Density-matrix bounds for H₃SiCO as the C–O bond stretches, (7e, 6o)

The model geometry is Cs, with these bond lengths in Å: C–O 1.17; Si–C 1.93; Si–H1 1.49; Si–H2, Si–H3 1.49. Angles: O–C–Si 135°, H1–Si–C 118°, H2–Si–C 104°. Dihedrals: H2–Si–C–O −122°, H1–Si–C–O 0°. From there C–O is set to r = 1, 1.17, 1.4, 1.7, 2 and 2.3 Å, the pieces moving rigidly. At each point H is the Coulomb Hamiltonian of 7 electrons in the 6 natural orbitals of a ²A′ CASSCF/def2-SVP solution, with 12 inner orbitals (10 a′, 2 a″) kept full. This finite model is defined by its integrals in double precision, and its lower bounds say nothing about the continuum.

Orbitals at 1.17 Å (Cs labels; main atomic weights):
1 (a′): π(C–O); O 2p 67%, C 2p 22%
2 (a′): σ(C–O); O 2p 65%, C 2p 30%
3 (a″): π(C–O); O 2p 68%, C 2p 32%
4 (a′): π*(C–O); C 2p 51%, O 2p 27%
5 (a″): π*(C–O); C 2p 64%, O 2p 30%
6 (a′): σ*(C–O); C 2p 32%, C 2s 22%, O 2p 20%, non-valence 11%

E(r) is H's lowest doublet eigenvalue, in millihartree (mEh) from −403.163 hartree. The correlation energy will mean its depth below Φ, the high-spin determinant of these orbitals with most weight in that state. How do the lower bounds hold up along this path, and what do they prove about its shape?

Energy bounds are rounded outwards (lower ones down, upper ones up). The gaps and percentages that follow come from the printed numbers.

⟨H⟩ is linear in the one- and two-electron density matrices (the moments), so its minimum under conditions that every state obeys is a lower bound, here certified in interval arithmetic. The minimizing moments are called the optimum. With annihilators a, occupations n = a†a and their total N, ⟨B†B⟩ ≥ 0 for any linear combination B of monomials aa (D), a†a† (Q) or a†a (G). For aaa (T1) or a†aa (T2), the three-electron terms cancel in ⟨B†B + BB†⟩ ≥ 0. With S_z = S = 1/2, the sum rules are ⟨X(N↑ − 4)⟩ = ⟨X(N↓ − 3)⟩ = ⟨XS₊⟩ = 0 for X = 1 or a†a.

Full CI gives the trial state Ψ (²A′), which is numerically exact, so the gaps below are the lower bounds' own slack.
r | natural occupations | weight of Φ | correlation energy | E ≤
1 Å | 1.99 1.99 1.96 1.01 0.04 0.01 | 0.97 | 65.0 | 6.110
1.17 Å | 1.98 1.98 1.94 1.02 0.06 0.02 | 0.95 | 90.0 | −90.443
1.4 Å | 1.96 1.96 1.89 1.03 0.11 0.04 | 0.91 | 128 | −44.900
1.7 Å | 1.94 1.90 1.74 1.05 0.26 0.10 | 0.79 | 185 | 62.01
2 Å | 1.97 1.76 1.43 1.03 0.57 0.24 | 0.56 | 254 | 132.52
2.3 Å | 2.00 1.51 1.18 1.00 0.82 0.49 | 0.34 | 346 | 161.313
At 2 Å and 2.3 Å, Φ is a poor reference. It may lie well above the Hartree–Fock determinant, which would make the relative gaps there look smaller.

Lower bounds, with each gap as a share of the correlation energy:
r | DQ | DQG | DQG+T1 | DQG+T1+T2
1 Å | −196 (311%) | 4.238 (2.9%) | 5.161 (1.5%) | 6.056 (0.083%)
1.17 Å | −406 (351%) | −93.60 (3.5%) | −92.376 (2.1%) | −90.626 (0.20%)
1.4 Å | −554 (398%) | −51.00 (4.8%) | −49.09 (3.3%) | −45.577 (0.53%)
1.7 Å | −725 (425%) | 49.62 (6.7%) | 53.61 (4.5%) | 59.87 (1.2%)
2 Å | −891 (403%) | 118.21 (5.6%) | 123.51 (3.5%) | 129.56 (1.2%)
2.3 Å | −1016 (340%) | 152.67 (2.5%) | 156.82 (1.3%) | 159.722 (0.46%)
mean seconds | 0.3 | 0.5 | 0.8 | 4.6

Next is the DQG optimum, uncertified. An eigenvalue is the least value of a condition's mean square over B with coefficients of norm 1 (– if above −10⁻⁵). At 2 Å and 2.3 Å another doublet is so close that the optimum may resemble a mixture of states.
r | DQG gap | largest difference from Ψ's occupations | T1 eigenvalue | T2 eigenvalue | gap closed by T1
1 Å | 1.872 | 0.0029 | −0.00091 | −0.0016 | 49%
1.17 Å | 3.157 | 0.0064 | −0.0017 | −0.0027 | 39%
1.4 Å | 6.10 | 0.016 | −0.0036 | −0.0064 | 31%
1.7 Å | 12.39 | 0.028 | −0.013 | −0.021 | 32%
2 Å | 14.31 | 0.11 | −0.032 | −0.041 | 37%
2.3 Å | 8.643 | 0.081 | −0.038 | −0.064 | 48%

At 1.17 Å, Ψ has the leading weights |222100⟩ 0.953, |220120⟩ 0.017, |121210⟩ 0.0089 (digits are occupations of that point's natural orbitals, in order). The DQG optimum violates T1, for example on orbitals 1 [π(C–O)], 2 [σ(C–O)] and 6 [σ*(C–O)]. Take B₁ = a₆↑a₁↓a₁↑ and B₂ = a₆↑a₂↑a₁↓ (braces are anticommutators).
rounded mean of | Ψ | DQG
{B₁†, B₁} = n₁↑n₁↓n₆↑ + (1−n₁↑)(1−n₁↓)(1−n₆↑) = 1 − n₁↑ − n₁↓ − n₆↑ + n₁↑n₁↓ + n₁↑n₆↑ + n₁↓n₆↑ | 0.0059 | 0.0051
{B₂†, B₂} = n₁↓n₂↑n₆↑ + (1−n₁↓)(1−n₂↑)(1−n₆↑) | 0.0019 | 0.0006
{B₁†, B₂} = −[n₁↓n₆↑ − (1−n₁↓)(1−n₆↑)]a†₁↑a₂↑ = (1 − n₁↓ − n₆↑)a†₁↑a₂↑ | −0.0028 | −0.0028
In the last column the cross term's size exceeds the Cauchy–Schwarz limit √(0.0051×0.0006) = 0.0017. For B = B₁ + 2B₂, ⟨B†B + BB†⟩ = 0.0051 + 4×0.0006 − 4×0.0028 = −0.0037, against 0.0023 in Ψ. Alone, this 2×2 block gives E ≥ −93.57, closing 1.0% of the gap.

That optimum also violates T2, for example on orbitals 1 [π(C–O)], 2 [σ(C–O)], 5 [π*(C–O)] and 6 [σ*(C–O)]. Take B₁ = a†₅↓a₆↑a₁↑ and B₂ = a†₅↓a₆↑a₂↑.
rounded mean of | Ψ | DQG
{B₁†, B₁} = n₁↑(1−n₅↓)n₆↑ + (1−n₁↑)n₅↓(1−n₆↑) = n₅↓ − n₁↑n₅↓ + n₁↑n₆↑ − n₅↓n₆↑ | 0.0049 | 0.0040
{B₂†, B₂} = n₂↑(1−n₅↓)n₆↑ + (1−n₂↑)n₅↓(1−n₆↑) | 0.0024 | 0.0012
{B₁†, B₂} = [(1−n₅↓)n₆↑ − n₅↓(1−n₆↑)]a†₁↑a₂↑ = −(n₅↓ − n₆↑)a†₁↑a₂↑ | 0.0028 | 0.0030
In the last column the cross term's size exceeds the Cauchy–Schwarz limit √(0.0040×0.0012) = 0.0022. For B = B₁ − 2B₂, ⟨B†B + BB†⟩ = 0.0040 + 4×0.0012 − 4×0.0030 = −0.0032, against 0.0033 in Ψ. Alone, this 2×2 block gains next to nothing.

At 2 Å, where the DQG gap is largest in mEh, Ψ has the leading weights |222100⟩ 0.560, |220120⟩ 0.158, |221110⟩ 0.101. The DQG optimum violates T2, for example on orbitals 2 [σ(C–O)], 3 [π(C–O)], 5 [π*(C–O)] and 6 [σ*(C–O)]. Take B₁ = a†₂↑a₆↑a₃↓ and B₂ = a†₂↑a₅↑a₂↓.
rounded mean of | Ψ | DQG
{B₁†, B₁} = (1−n₂↑)n₃↓n₆↑ + n₂↑(1−n₃↓)(1−n₆↑) = n₂↑ − n₂↑n₃↓ − n₂↑n₆↑ + n₃↓n₆↑ | 0.292 | 0.270
{B₂†, B₂} = (1−n₂↑)n₂↓n₅↑ + n₂↑(1−n₂↓)(1−n₅↑) | 0.040 | −0.004
{B₁†, B₂} = [(1−n₂↑) + n₂↑]a†₃↓a†₆↑a₅↑a₂↓ = a†₃↓a†₆↑a₅↑a₂↓ | −0.092 | −0.069
The last column's −0.004 for B₂ is already impossible, and the cross term makes it worse. For B = B₁ + 3B₂, ⟨B†B + BB†⟩ = 0.270 − 9×0.004 − 6×0.069 = −0.180, against 0.100 in Ψ. Alone, this 2×2 block gives E ≥ 118.38, closing 1.2% of the gap.

That optimum also violates T1, for example on orbitals 1 [O 2p] and 4 [on C]. For B = a₄↓a₄↑a₁↓, {B†, B} = n₁↓n₄↑n₄↓ + (1−n₁↓)(1−n₄↑)(1−n₄↓) = 1 − n₁↓ − n₄↑ − n₄↓ + n₁↓n₄↑ + n₁↓n₄↓ + n₄↑n₄↓ has the mean 0.011 in Ψ, but −0.012 in that optimum. Alone, this inequality gives E ≥ 118.30, closing 0.6% of the gap.

At 2.3 Å, Ψ has the leading weights |222100⟩ 0.341, |220120⟩ 0.192, |221110⟩ 0.136. The DQG optimum violates T2, for example on orbitals 2 [σ(C–O)], 3 [π(C–O)], 5 [π*(C–O)] and 6 [σ*(C–O)]. Take B₁ = a†₂↑a₆↑a₃↓ and B₂ = a†₂↑a₅↑a₂↓.
rounded mean of | Ψ | DQG
{B₁†, B₁} = (1−n₂↑)n₃↓n₆↑ + n₂↑(1−n₃↓)(1−n₆↑) = n₂↑ − n₂↑n₃↓ − n₂↑n₆↑ + n₃↓n₆↑ | 0.403 | 0.418
{B₂†, B₂} = (1−n₂↑)n₂↓n₅↑ + n₂↑(1−n₂↓)(1−n₅↑) | 0.111 | 0.011
{B₁†, B₂} = [(1−n₂↑) + n₂↑]a†₃↓a†₆↑a₅↑a₂↓ = a†₃↓a†₆↑a₅↑a₂↓ | −0.174 | −0.124
In the last column the cross term's size exceeds the Cauchy–Schwarz limit √(0.418×0.011) = 0.068. For B = B₁ + 3B₂, ⟨B†B + BB†⟩ = 0.418 + 9×0.011 − 6×0.124 = −0.227, against 0.358 in Ψ. Alone, this 2×2 block, the better of two tried, gives E ≥ 152.75, closing 0.9% of the gap.

One point's lower bound and another's upper bound enclose E(2.3 Å) − E(1.17 Å), which the trial energies put at 251.756.
conditions | at least | at most | width over that
DQG | 152.67 − (−90.443) = 243.113 | 161.313 − (−93.60) = 254.913 | 4.7%
DQG+T1 | 156.82 − (−90.443) = 247.263 | 161.313 − (−92.376) = 253.689 | 2.6%
DQG+T1+T2 | 159.722 − (−90.443) = 250.165 | 161.313 − (−90.626) = 251.939 | 0.70%
DQG proves that 1.17 Å is the lowest of these points in this orbital space, whereas DQ cannot rule out 1 Å, 1.4 Å, 1.7 Å, 2 Å or 2.3 Å.